Bound states of a network with three attractive vertices and four leads

The wires are AB, AD, BC, BD, CE, CF, EG, EH, FI, GI of length 1. Half-infinite leads start at A, B, D and I. A continuous ψ has the energy ∫ψ′² + Σαψ(vertex)², with α = −1 at B and H; α = −1/2 at C; α = 0 at A, D, E and I; α = 1 at F and G. Count the levels λ = −κ² below the continuum, and bound them.

Bounds on λ and κ are rounded outwards (lower ones down, upper ones up), and for the supersolution κ coth κℓ is rounded down and κ/sinh κℓ up. Percentages and factors come from the printed bounds, and are rounded up.

For given vertex values, named after the vertices, the least energy is approached with ψ linear on the wires and nearly constant on the leads:

2A² + 2B² + 5C²/2 + 2D² + 3E² + 3F² + 3G² + 2I² − 2AB − 2AD − 2BC − 2BD − 2CE − 2CF − 2EG − 2EH − 2FI − 2GI
= 2(A − B/2 − D/2)² + (3/2)(D − B)² + 3(F − C/3 − I/3)² + 3(G − E/3 − I/3)² + (4/3)(I − C/4 − E/4)² + (25/12)(C − 12B/25 − 13E/25)² − (12/25)(B + 13E/12)² + (31/12)(E − 12H/31)² − (12/31)H².

With two negative squares, there are exactly two negative levels.

Cutting every wire at its midpoint lowers all levels, and forcing ψ = 0 at a vertex's neighbours raises the lowest. Either way, each attractive vertex is left at the centre of a star, whose κ solves one equation.

vertex | cut star | pinned star
B | κ[1 + 3 tanh(κ/2)] = 1, κ ≤ 0.553 | unbound: Σ1/ℓ = 3 ≥ 1
C | κ[3 tanh(κ/2)] = 1/2, κ ≤ 0.586 | unbound: Σ1/ℓ = 3 ≥ 1/2
H | κ[tanh(κ/2)] = 1, κ ≤ 1.544 | unbound: Σ1/ℓ = 1 ≥ 1

So λ₁ ≥ −2.39. No pinned star binds, though the network does.

For given vertex values, the least energy plus κ²∫ψ² is a quadratic form. Its matrix Q has the diagonal α + κ×(leads) + Σκ coth κℓ and the off-diagonals −κ/sinh κℓ. At κ = 0.89, (κ coth κℓ, κ/sinh κℓ) is (1.251, 0.880) for ℓ = 1. Rounded down and applied to (1, 2, 6, 1, 16, 3, 5, 57, 3), Q gives

A: 3.392×1 − 0.880×(2 + 1) = 0.752
B: 3.643×2 − 0.880×(1 + 6 + 1) = 0.246
C: 3.253×6 − 0.880×(2 + 16 + 3) = 1.038
D: 3.392×1 − 0.880×(1 + 2) = 0.752
E: 3.753×16 − 0.880×(6 + 5 + 57) = 0.208
F: 3.502×3 − 0.880×(6 + 3) = 2.586
G: 3.502×5 − 0.880×(16 + 3) = 0.79
H: 0.251×57 − 0.880×16 = 0.227
I: 3.392×3 − 0.880×(3 + 5) = 3.136

Such a positive vector with no negative row (a supersolution) makes Q positive semidefinite, so λ₁ ≥ −0.7921. In general Q has one negative pivot for each level below −κ². Take the pivots from A to I.

At κ = 0.877 they are 3.37, 3.38, 3.00, 2.74, 3.47, 3.21, 3.26, 0.0027, 0.479, and at 0.876 the negative one is I's −0.59, so −0.7692 ≤ λ₁ ≤ −0.7673.
At κ = 0.148 they are 2.16, 1.71, 1.94, 0.095, 0.527, −11.3, 3.10, 0.092, 0.100, and at 0.147 the negative ones are F's −15 and I's −0.27, so −0.02191 ≤ λ₂ ≤ −0.02160.

Against those upper bounds, κ² of the deepest cut stars overstates the binding energies by at most a factor of 3.2 and a factor of 16, and the supersolution, with κ set just above the numerical ground state's, overstates the first by at most 3.3%.

With R the inverse of the zero-energy form's matrix, changing one α by −1/Rᵥᵥ makes that form singular, and a level passes through zero.

vertex | α | Rᵥᵥ | the count becomes
A | 0 | −17/12 | 1 for α ≥ 12/17 ≈ 0.706
B | −1 | −25/12 | 1 for α ≥ −13/25 ≈ −0.520
C | −1/2 | 0 | 2 for every α
D | 0 | −17/12 | 1 for α ≥ 12/17 ≈ 0.706
E | 0 | 0 | 2 for every α
F | 1 | 5/12 | 3 for α < −7/5
G | 1 | 5/12 | 3 for α < −7/5
H | −1 | −31/12 | 1 for α ≥ −19/31 ≈ −0.613
I | 0 | 3/4 | 3 for α < −4/3